Temple's bound for LiH³⁺ as a diatomic

Nuclei 1,2, of charges 3, 1, are fixed on the z axis at 0 and 2. An electron in ℝ³, at distances r₁, r₂ from them, has H = −½Δ − 3/r₁ − 1/r₂ in atomic units. We enclose its ground energy E from a trial function's mean ⟨H⟩ and variance σ².

Bounds are rounded outwards (lower ones down, upper ones up), and gaps come from the printed numbers. Each basis's ⟨H⟩ and Eckart's numerator are rounded up, and ρ and Eckart's denominator down.

The point group is C∞v, and no two sites are equivalent. The distances, which the sums use unrounded, are
site | to 1 | to 2 | others' charge/distance, summed | ⟨H⟩ in its 1s orbital
1 | 0 | 2 | 0.500 | −5.00
2 | 2 | 0 | 1.50 | −1.92

The ground state has no node, so the group leaves it unchanged, and all trial functions below are invariant too. If ρ is at most the next level of that symmetry, then ⟨(H−E)(H−ρ)⟩ ≥ 0, so E ≥ ⟨H⟩ − σ²/(ρ − ⟨H⟩) once ⟨H⟩ < ρ. Birman–Schwinger with N Sturmian shells on each of the 2 sites and a bounded tail certifies these floors under the first three such levels:
N | lowest | second | third | time
2 | −5.56 | −2.22 | −1.69 | 30 ms
4 | −5.18 | −2.05 | −1.52 | 30 ms
6 | −5.08 | −2.02 | −1.48 | 40 ms
8 | −5.05 | −2.01 | −1.47 | 30 ms
12 | −5.02 | −2.01 | −1.46 | 80 ms
20 | −5.007 | −2.003 | −1.455 | 0.4 s
So take ρ = −2.01.

As a first trial function u, add up
3e^(−r₁²) + 10e^(−5r₁²) + 7e^(−30r₁²).
With T = −½Δ and V = T − H, normalized u has ⟨T⟩ = 4.61, ⟨V⟩ = 9.57, ‖Tu‖² = 78.3, 2⟨Tu,Vu⟩ = 201.2 and ⟨V²⟩ = 166.5. So ⟨H⟩ is in [−4.96, −4.95] and σ² = ‖Hu‖² − ⟨H⟩² ≈ 78.3 − 201.2 + 166.5 − 24.5, from unrounded integrals, is at most 19.1, which gives E ≥ −4.96 − 19.1/2.94 ≥ −11.5.

Now give each site Gaussians with exponents 0.25×2.5ʲ, j = 0–31 for s, 1–10 for p, 1–6 for d and 2–4 for f, and keep their combinations of that symmetry; the interval integrals take 1.4 s. Temple uses the Ritz vector, and Lehmann's bound is Temple's maximized over the basis, which grows in j or in angular momentum, whichever gives the smaller σ². The split is the percentage of σ² within 0.04 of a site, from 0.04 to 0.4, and beyond 0.4 (uncertified).
basis | size | ⟨H⟩ | σ² ≤ | split | Temple | Lehmann | its gap/(−E)
s, j≤3 | 8 | −4.654 | 21.1 | 42/52/6 | −12.64 | −7.11 | 49%
s, j≤6 | 14 | −4.990 | 14.1 | 89/11/<1 | −9.73 | −6.62 | 33%
s, j≤10 | 22 | −5.000 | 2.75 | 99/1/<1 | −5.92 | −5.64 | 13%
s, j≤15 | 32 | −5.0003 | 0.294 | 97/<1/3 | −5.099 | −5.094 | 1.9%
s, j≤20 | 42 | −5.0003 | 0.0372 | 79/2/19 | −5.013 | −5.013 | 0.25%
s, j≤25 | 52 | −5.00036 | 0.0109 | 27/8/65 | −5.0041 | −5.0036 | 0.065%
sp, j≤25 | 72 | −5.00193 | 0.00413 | 72/3/25 | −5.0034 | −5.0033 | 0.027%
sp, j≤31 | 84 | −5.001935 | 0.00136 | 16/8/76 | −5.00239 | −5.00230 | 0.0073%
spd, j≤31 | 96 | −5.002027 | 0.000519 | 39/9/52 | −5.00221 | −5.00219 | 0.0033%
spdf, j≤31 | 102 | −5.002032 | 0.000431 | 46/8/46 | −5.00218 | −5.00217 | 0.0028%
In the last row Temple's bound is 0.000431/2.99 ≈ 0.00014 under ⟨H⟩, and beats the Sturmian floor −5.007.

Raising the top exponent from 2384 to 232831 divides σ² by 9.4 and lifts Temple's bound by 0.82, while the unrounded ⟨H⟩ moves by 4×10⁻⁵. A missing cusp costs variance in proportion to (charge × ψ)² at the site. The best ψ has |ψ| = 2.9 at {1} and |ψ| = 0.018 at {2}, which, counting every site, predicts shares of 100% and <1%; within 0.04 of the sites, the row s, j≤10 has 100% and <1%. In the row s, j≤3, Lehmann's vector cuts Temple's error, measured from −5.002032, 3.6-fold although only 29% of it is the wanted state; 45% is the last row's second Ritz state, at −2.00.

Leaving out some of the 102 functions moves the two unrounded bounds as follows:
left out | ⟨H⟩ rises by | Lehmann falls by
j>10 | 4.3×10⁻⁵ | 0.27
exponents up to 0.625 | 0.014 | 0.0085
p | 0.0014 | 0.00034
d | 9.1×10⁻⁵ | 0.00011
f | 5.0×10⁻⁶ | 1.6×10⁻⁵
those on {1} | 2.4 | 1.4
those on {2} | 7.3×10⁻⁵ | 0.00010

With ρ = −2.22 from N = 2, Temple's last gap would be 0.00015 in place of 0.00014. Lehmann's method with two levels under ρ = −1.46 gives E ≥ −5.00215. Its floor for the second level of this symmetry is no better than the Sturmian one, which, with the second Ritz value, puts that level in [−2.0030, −1.9987], which is [2.9990, 3.0035] above E. By Eckart's inequality, at most (⟨H⟩ − E)/(ρ − E) ≤ 0.00012/2.99 ≤ 4.1×10⁻⁵ of the last Ritz vector's squared norm lies outside the true state. Altogether −5.00215 ≤ E ≤ −5.002032.